Quantum Max Cut on a ring of 14 with third-neighbour bonds, with weights

On 14 qubits, hᵢⱼ = (1 − SWAPᵢⱼ)/2 projects on a singlet. Bound the top eigenvalue λ of Σ w hᵢⱼ over the 28 edges:
w = 3 on 4–7, 6–7, 7–8, 10–11, 11–12, 11–14
w = 2 on 1–12, 1–14, 2–5, 2–13, 3–4, 3–6, 4–5, 6–9, 9–12, 13–14
w = 1 on 1–2, 1–4, 2–3, 3–14, 5–6, 5–8, 7–10, 8–9, 8–11, 9–10, 10–13, 12–13

Bounds are rounded outwards (lower ones down, upper ones up). Percentages come from the printed bounds, and the share of λ that the cut achieves is rounded down.

Any state's score bounds λ from below. A maximum cut, {1,3,5,7,9,11,13} | {2,4,6,8,10,12,14}, takes every edge, and scores 50/2 as a product state. Singlets on the matching 1–14, 2–13, 3–6, 4–5, 7–8, 9–12, 10–11 leave 1/4 on the other edges, and score 16 + 34/4 = 24.5.

From above, a star of d edges has Σh ≤ (d+1)/2, so the positive parts of 2⟨h⟩ − 1 form a fractional matching. Its dual, yᵢ + yⱼ ≥ w with y = 2 on {2,4,6,8,10,12,14} and 1 on {7,11} (0 elsewhere), gives λ ≤ (50 + 16)/2 = 33.

Squares of Hermitian operators are nonnegative, and expand by h² = h and {hᵢⱼ, hᵢₖ} = (hᵢⱼ + hᵢₖ − hⱼₖ)/2. Images are under (1 3)(4 14)(5 13)(6 12)(7 11)(8 10).
  (4 − (h₁,₂ + h₂,₃) − 2(h₂,₅ + h₂,₁₃))² = 16 − 4.5(h₁,₂ + h₂,₃) − 8(h₂,₅ + h₂,₁₃) − 0.5h₁,₃ − (h₁,₅ + h₁,₁₃ + h₃,₅ + h₃,₁₃) − 2h₅,₁₃, weight 24
  (9 − 2(h₁,₂ + h₂,₃) − 5(h₂,₅ + h₂,₁₃))² = 81 − 20(h₁,₂ + h₂,₃) − 42.5(h₂,₅ + h₂,₁₃) − 2h₁,₃ − 5(h₁,₅ + h₁,₁₃ + h₃,₅ + h₃,₁₃) − 12.5h₅,₁₃, weight 10
  (8 − 2h₁,₄ − 4(h₃,₄ + h₄,₅) − 3h₄,₇)² = 64 − 17h₁,₄ − 30(h₃,₄ + h₄,₅) − 24h₄,₇ − 4(h₁,₃ + h₁,₅) − 3h₁,₇ − 8h₃,₅ − 6(h₃,₇ + h₅,₇), weight 18, 2 images
  (7 − 3(h₄,₇ + h₆,₇) − 4h₇,₈ − h₇,₁₀)² = 49 − 21(h₄,₇ + h₆,₇) − 26h₇,₈ − 8h₇,₁₀ − 4.5h₄,₆ − 6(h₄,₈ + h₆,₈) − 1.5(h₄,₁₀ + h₆,₁₀) − 2h₈,₁₀, weight 20, 2 images
  (2 − (h₅,₈ + h₇,₈ + h₈,₉))² = 4 − 2(h₅,₈ + h₇,₈ + h₈,₉) − 0.5(h₅,₇ + h₅,₉ + h₇,₉), weight 20, 2 images
  (5 − 2(h₅,₈ + h₈,₉) − 3h₇,₈ − h₈,₁₁)² = 25 − 10(h₅,₈ + h₈,₉) − 13.5h₇,₈ − 5.5h₈,₁₁ − 3(h₅,₇ + h₇,₉) − 2h₅,₉ − (h₅,₁₁ + h₉,₁₁) − 1.5h₇,₁₁, weight 27, 2 images
  (8 − 4(h₁,₁₂ + h₉,₁₂) − 3h₁₁,₁₂ − 2h₁₂,₁₃)² = 64 − 30(h₁,₁₂ + h₉,₁₂) − 24h₁₁,₁₂ − 17h₁₂,₁₃ − 8h₁,₉ − 6(h₁,₁₁ + h₉,₁₁) − 4(h₁,₁₃ + h₉,₁₃) − 3h₁₁,₁₃, weight 8, 2 images
  (10 − 5(h₁,₁₂ + h₉,₁₂) − 4h₁₁,₁₂ − 2h₁₂,₁₃)² = 100 − 47.5(h₁,₁₂ + h₉,₁₂) − 40h₁₁,₁₂ − 22h₁₂,₁₃ − 12.5h₁,₉ − 10(h₁,₁₁ + h₉,₁₁) − 5(h₁,₁₃ + h₉,₁₃) − 4h₁₁,₁₃, weight 8, 2 images
  (2 − (h₁,₁₄ + h₁₁,₁₄ + h₁₃,₁₄))² = 4 − 2(h₁,₁₄ + h₁₁,₁₄ + h₁₃,₁₄) − 0.5(h₁,₁₁ + h₁,₁₃ + h₁₁,₁₃), weight 40, 2 images
The weighted sum is ≥ 0, with constant 24×16 + 10×81 + 2×18×64 + 2×20×49 + 2×20×4 + 2×27×25 + 2×8×64 + 2×8×100 + 2×40×4 = 9912. Dropping non-edges, each coefficient of −h should reach 310w:
  1–2, 2–3: 24×4.5 + 10×20 = 308, short by 2 each
  1–4, 3–14: 18×17 = 306, short by 4 each
  1–12, 3–6: 8×30 + 8×47.5 = 620
  1–14, 3–4: 18×30 + 40×2 = 620
  2–5, 2–13: 24×8 + 10×42.5 = 617, short by 3 each
  4–5, 13–14: 18×30 + 40×2 = 620
  4–7, 11–14: 18×24 + 20×21 + 40×2 = 932
  5–6, 12–13: 8×17 + 8×22 = 312
  5–8, 10–13: 20×2 + 27×10 = 310
  6–7, 11–12: 20×21 + 8×24 + 8×40 = 932
  6–9, 9–12: 8×30 + 8×47.5 = 620
  7–8, 10–11: 20×26 + 20×2 + 27×13.5 = 924.5, short by 5.5 each
  7–10, 8–11: 20×8 + 27×5.5 = 308.5, short by 1.5 each
  8–9, 9–10: 20×2 + 27×10 = 310
Since h ≤ 1, λ ≤ (9912 + 32)/310 < 32.0775.

Diagonalization certifies 30.8103 ≤ λ ≤ 30.8104. Measured from the lower end, the stars are 7.1% off and these squares 4.1%. At level k of a hierarchy, a semidefinite program finds the best sum of squares of degree-k polynomials in Paulis or swaps:
  Pauli level 1 (49 moments): λ ≤ 50.0001, 62% off
  swap level 1 (1576 moments, 1 s): λ ≤ 31.0614, 0.81% off
  Pauli level 2 (1576 moments, 2 s): λ ≤ 30.9455, 0.44% off

Uncertified ⟨h⟩ at swap level 1 (in brackets, the top eigenstate), for one edge of each symmetry class: 0.53 (0.54) on 1–2, 0.49 (0.49) on 1–4, 0.67 (0.65) on 1–12, 0.67 (0.66) on 1–14, 0.67 (0.66) on 2–5, 0.64 (0.64) on 4–5, 0.61 (0.61) on 4–7, 0.51 (0.53) on 5–6, 0.58 (0.57) on 5–8, 0.62 (0.62) on 6–7, 0.62 (0.62) on 6–9, 0.71 (0.71) on 7–8, 0.46 (0.46) on 7–10, 0.58 (0.58) on 8–9.

By the printed squares alone, the cut achieves 25/32.0775 ≥ 77.9% of λ.